Two coupled potential curves

(a) A particle on the line with two internal states has H = −d²/dx² + [[V₁, C], [C, V₂]] (ħ²/2m = 1), with V₁ = 4x² + 4x, V₂ = 9x² − x + 2 and C = 5x. Enclose its lowest energy E₀.
(b) As in (a), with V₂ = 9x² − 2x + 2.
(c) As in (a), with V₂ = 9x² − 4x + 2.

Bounds are rounded outwards (lower ones down, upper ones up). Gaps and percentages come from the rounded numbers as printed.

(a) Each channel obeys −d²/dx² ≥ W′ − W² with a W of its own. So with Uᵢ = Vᵢ + Wᵢ′ − Wᵢ², H ≥ E if U₁ > E and (U₁ − E)(U₂ − E) ≥ C² everywhere.

Take W₁ = W₂ = 3x/2 + 3/4, and E = −1. Then
  U₁ − E = 7x²/4 + 7x/4 + 31/16 = (7/4)(x + 1/2)² + 3/2
  U₂ − E = 27x²/4 − 13x/4 + 63/16
  (U₁ − E)(U₂ − E) − C² = 189x⁴/16 + 49x³/8 − 343x²/32 + 19x/32 + 1953/256 = (189/16)(x² + 7x/27 − 7/12)² + (245/108)(x + 45/49)² + 5319/3136
so E₀ ≥ −1.

Take W₁ = 3x/2 + 1 and W₂ = x + 1/2, and E = −5/6. Then
  U₁ − E = 7x²/4 + x + 4/3 = (7/4)(x + 2/7)² + 25/21
  U₂ − E = 8x² − 2x + 43/12
  (U₁ − E)(U₂ − E) − C² = 14x⁴ + 9x³/2 − 161x²/16 + 11x/12 + 43/9 = 14(x² + 9x/56 − 1/2)² + (361/184)(x + 46/57)² + 8315x²/5152
so E₀ ≥ −5/6 > −0.84.

Upper bound. Put exp(−a(x − bᵢ)²/2) in channel i, with overlap exp(−a(b₁ − b₂)²/4). For a = 2, b₁ = −2/3 and b₂ = −2/3, the channels' energies are 1 + 1 − 8/9 = 10/9 and 1 + 9/4 + 20/3 = 119/12, and their coupling is −10/3. So E₀ ≤ 397/72 − √((317/72)² + 100/9) < −0.008.

So −0.84 ≤ E₀ ≤ −0.008, a gap of 40% of the height above the lower adiabatic curve's minimum (2.10). Numerically (uncertified) E₀ ≈ −0.061. On the same scale the lower bounds −1.00 and −0.84 miss it by 45% and 37%, and the upper by 2.5%.

(b) Take W₁ = W₂ = 4x/3 + 2/3, and E = −1. Then
  U₁ − E = 20x²/9 + 20x/9 + 17/9 = (20/9)(x + 1/2)² + 4/3
  U₂ − E = 65x²/9 − 34x/9 + 35/9
  (U₁ − E)(U₂ − E) − C² = 1300x⁴/81 + 620x³/81 − 100x²/9 + 122x/81 + 595/81 = (1300/81)(x² + 31x/130 − 1/2)² + (32/15)(x + 5/4)² + 123x²/65
so E₀ ≥ −1.

Take W₁ = 3x/2 + 1 and W₂ = x + 1/2, and E = −3/4. Then
  U₁ − E = 7x²/4 + x + 5/4 = (7/4)(x + 2/7)² + 31/28
  U₂ − E = 8x² − 3x + 7/2
  (U₁ − E)(U₂ − E) − C² = 14x⁴ + 11x³/4 − 95x²/8 − x/4 + 35/8 = 14(x² + 11x/112 − 1/2)² + (81/224)(x + 14/9)² + 1459x²/896
so E₀ ≥ −3/4 = −0.75.

For a = 2, b₁ = −2/3 and b₂ = −2/3, the channels' energies are 1 + 1 − 8/9 = 10/9 and 1 + 9/4 + 22/3 = 127/12, and their coupling is −10/3. So E₀ ≤ 421/72 − √((341/72)² + 100/9) < 0.06.

So −0.75 ≤ E₀ ≤ 0.06, a gap of 39% of the height above the lower adiabatic curve's minimum (2.09). Numerically (uncertified) E₀ ≈ 0.008. On the same scale the lower bounds −1.00 and −0.75 miss it by 48% and 36%, and the upper by 2.5%.

(c) Take W₁ = W₂ = x + 1/2, and E = −5/4. Then
  U₁ − E = 3x² + 3x + 2 = 3(x + 1/2)² + 5/4
  U₂ − E = 8x² − 5x + 4
  (U₁ − E)(U₂ − E) − C² = 24x⁴ + 9x³ − 12x² + 2x + 8 = 24(x² + 3x/16 − 3/8)² + (165/32)(x + 86/165)² + 532/165
so E₀ ≥ −5/4 = −1.25.

Take W₁ = 3x/2 + 1 and W₂ = x, and E = −2/3. Then
  U₁ − E = 7x²/4 + x + 7/6 = (7/4)(x + 2/7)² + 43/42
  U₂ − E = 8x² − 4x + 11/3
  (U₁ − E)(U₂ − E) − C² = 14x⁴ + x³ − 53x²/4 − x + 77/18 = 14(x² + x/28 − 1/2)² + (41/56)(x − 14/41)² + 511/738
so E₀ ≥ −2/3 > −0.667.

For a = 2, b₁ = −2/3 and b₂ = −2/3, the channels' energies are 1 + 1 − 8/9 = 10/9 and 1 + 9/4 + 26/3 = 143/12, and their coupling is −10/3. So E₀ ≤ 469/72 − √((389/72)² + 100/9) < 0.166.

So −0.667 ≤ E₀ ≤ 0.166, a gap of 40% of the height above the lower adiabatic curve's minimum (2.06). Numerically (uncertified) E₀ ≈ 0.1212. On the same scale the lower bounds −1.250 and −0.667 miss it by 67% and 38%, and the upper by 2.2%.